Ternary alloy on the bcc lattice: how to share the energy among clusters

The infinite bcc lattice consists of the integer points (x, y, z) with all three coordinates even or all odd, with metric R² = x² + y² + z². Each site holds an atom X, Y or Z. An X or Y has the energy −μ, and a pair of them has V, labelled by its symmetry class and species. Z has no energy.

class | R² | example | pairs per site
1 | 3 | (0,0,0) to (1,1,1) | 4
3 | 8 | (0,0,0) to (2,2,0) | 6

Bound the ground-state energy per site, E₀, for (V₁_XX, V₁_YY, V₁_XY, V₃_XX, V₃_YY, V₃_XY, μ_X, μ_Y) = (3, 2, 2, 2, 1, −1, 5, 21), (3, 1, −1, 1, 1, 3, 10, 2) and (−6, 1, −3, 2, 2, −1, 9, 1).

With θ and P the fractions of sites and of ordered pairs that hold those species, the energy per site is E = 4V₁_XX P₁_XX + 4V₁_YY P₁_YY + 8V₁_XY P₁_XY + 6V₃_XX P₃_XX + 6V₃_YY P₃_YY + 12V₃_XY P₃_XY − μ_X θ_X − μ_Y θ_Y. If a cluster's energy ε averages to E over its symmetry images, then E₀ ≥ min ε. Equal shares divide each coefficient by the number of such terms in the cluster. Optimized shares, from a linear program, move weight between terms that are congruent under the lattice's symmetries. Consistent marginals also allow differences of congruent products that are not in H, which average to zero too. Every bound is checked exactly on all states. The clusters need not be nested, and a site's letter also stands for its value.

sites | cluster | terms in θ_X, θ_Y, P₁_XX, P₁_YY, P₁_XY, P₃_XX, P₃_YY, P₃_XY | states up to symmetry
5 | a (0,0,0), b (2,2,0), c (1,1,1), d (2,0,2), e (0,2,2) | 5, 5, 4, 4, 8, 6, 6, 12 | 45
6 | a (1,1,−1), b (2,0,0), c (0,2,0), d (1,−1,1), e (−1,1,1), f (0,0,2) | 6, 6, 6, 6, 12, 6, 6, 12 | 92
7 | a (0,0,0), b (0,2,0), c (2,2,0), d (1,1,1), e (0,0,2), f (2,0,2), g (2,2,2) | 7, 7, 6, 6, 12, 6, 6, 12 | 276
9 | a (0,0,0), b (2,0,0), c (0,2,0), d (2,2,0), e (1,1,1), f (0,0,2), g (2,0,2), k (0,2,2), l (2,2,2) | 9, 9, 8, 8, 16, 12, 12, 24 | 801

For (3, 2, 2, 2, 1, −1, 5, 21), take species X at (0,0,0); species Z at (1,3,1), (1,1,3); otherwise species Y, with periods (2,2,2), (2,−2,2), (−2,2,2) (8-site cell). Its moments (θ_X, θ_Y, P₁_XX, P₁_YY, P₁_XY, P₃_XX, P₃_YY, P₃_XY) are (1/8, 5/8, 0, 3/8, 1/16, 0, 1/3, 1/8), so E₀ ≤ −37/4. The table gives a lowest state of each cluster under equal shares, and its lower bounds. Gaps, in brackets, are relative to the ordering energy (a uniformly random configuration’s energy minus this one’s), −4 + 37/4 = 21/4. Consistent marginals gain nothing over optimized shares on these clusters. An entry “same” repeats the bound to its left.

sites | lowest state | equal | optimized
5 | XYZYY | −68/5 (83%) | −176/19 (0.25%)
6 | ZXYZYY | −29/3 (7.9%) | same
7 | XXYZYYY | −108/7 (118%) | −29/3 (7.9%)
9 | XXYYZYYYY | −136/9 (112%) | −176/19 (0.25%)

So −176/19 ≤ E₀ ≤ −37/4. On 5 sites equal shares pick XYZYY, which, averaged over the cluster's symmetries, gives ⟨cʸ⟩ = 0 but ⟨aʸ⟩ = 3/4 (aˣ is 1 if a holds X, and otherwise 0), although these are congruent.

For (3, 1, −1, 1, 1, 3, 10, 2), take species Z at (0,0,0); species Y at (2,0,0), (0,2,0), (0,0,2); otherwise species X, with periods (2,2,2), (2,−2,2), (−2,2,2) (8-site cell). Its moments are (1/2, 3/8, 0, 0, 3/8, 1/2, 1/4, 0), so E₀ ≤ −17/4. Gaps, in brackets, are relative to the ordering energy, 20/9 + 17/4 = 233/36. Consistent marginals gain nothing over optimized shares on these clusters.

sites | lowest state | equal | optimized
5 | ZXYXX | −32/5 (33%) | −108/25 (1.1%)
6 | ZXXYYX | −13/3 (1.3%) | same
7 | XXXYXXX | −48/7 (40%) | −58/13 (3.3%)
9 | XXXXYXXXX | −64/9 (44%) | −108/25 (1.1%)

So −108/25 ≤ E₀ ≤ −17/4.

For (−6, 1, −3, 2, 2, −1, 9, 1), take species Y where 2x + z ≡ 0 mod 5; otherwise species X (5-site cell). Its moments are (4/5, 1/5, 3/5, 0, 1/5, 3/5, 0, 1/5), so E₀ ≤ −109/5. Gaps, in brackets, are relative to the ordering energy, −62/9 + 109/5 = 671/45. Consistent marginals gain nothing over optimized shares on these clusters.

sites | lowest state | equal | optimized
5 | XXXXY | −127/5 (24%) | −109/5
6 | XXYYXX | −67/3 (3.6%) | same
7 | XXXXXYY | −187/7 (33%) | −22 (1.3%)
9 | XXXXXXXYY | −227/9 (23%) | −109/5

So E₀ = −109/5. On 5 sites equal shares pick XXXXY, which gives ⟨aˣcʸ⟩ = 0 but ⟨aʸcˣ⟩ = 1/4.

The linear programs for the two largest clusters took 0.1 s on 7 sites and 0.3 s on 9 sites.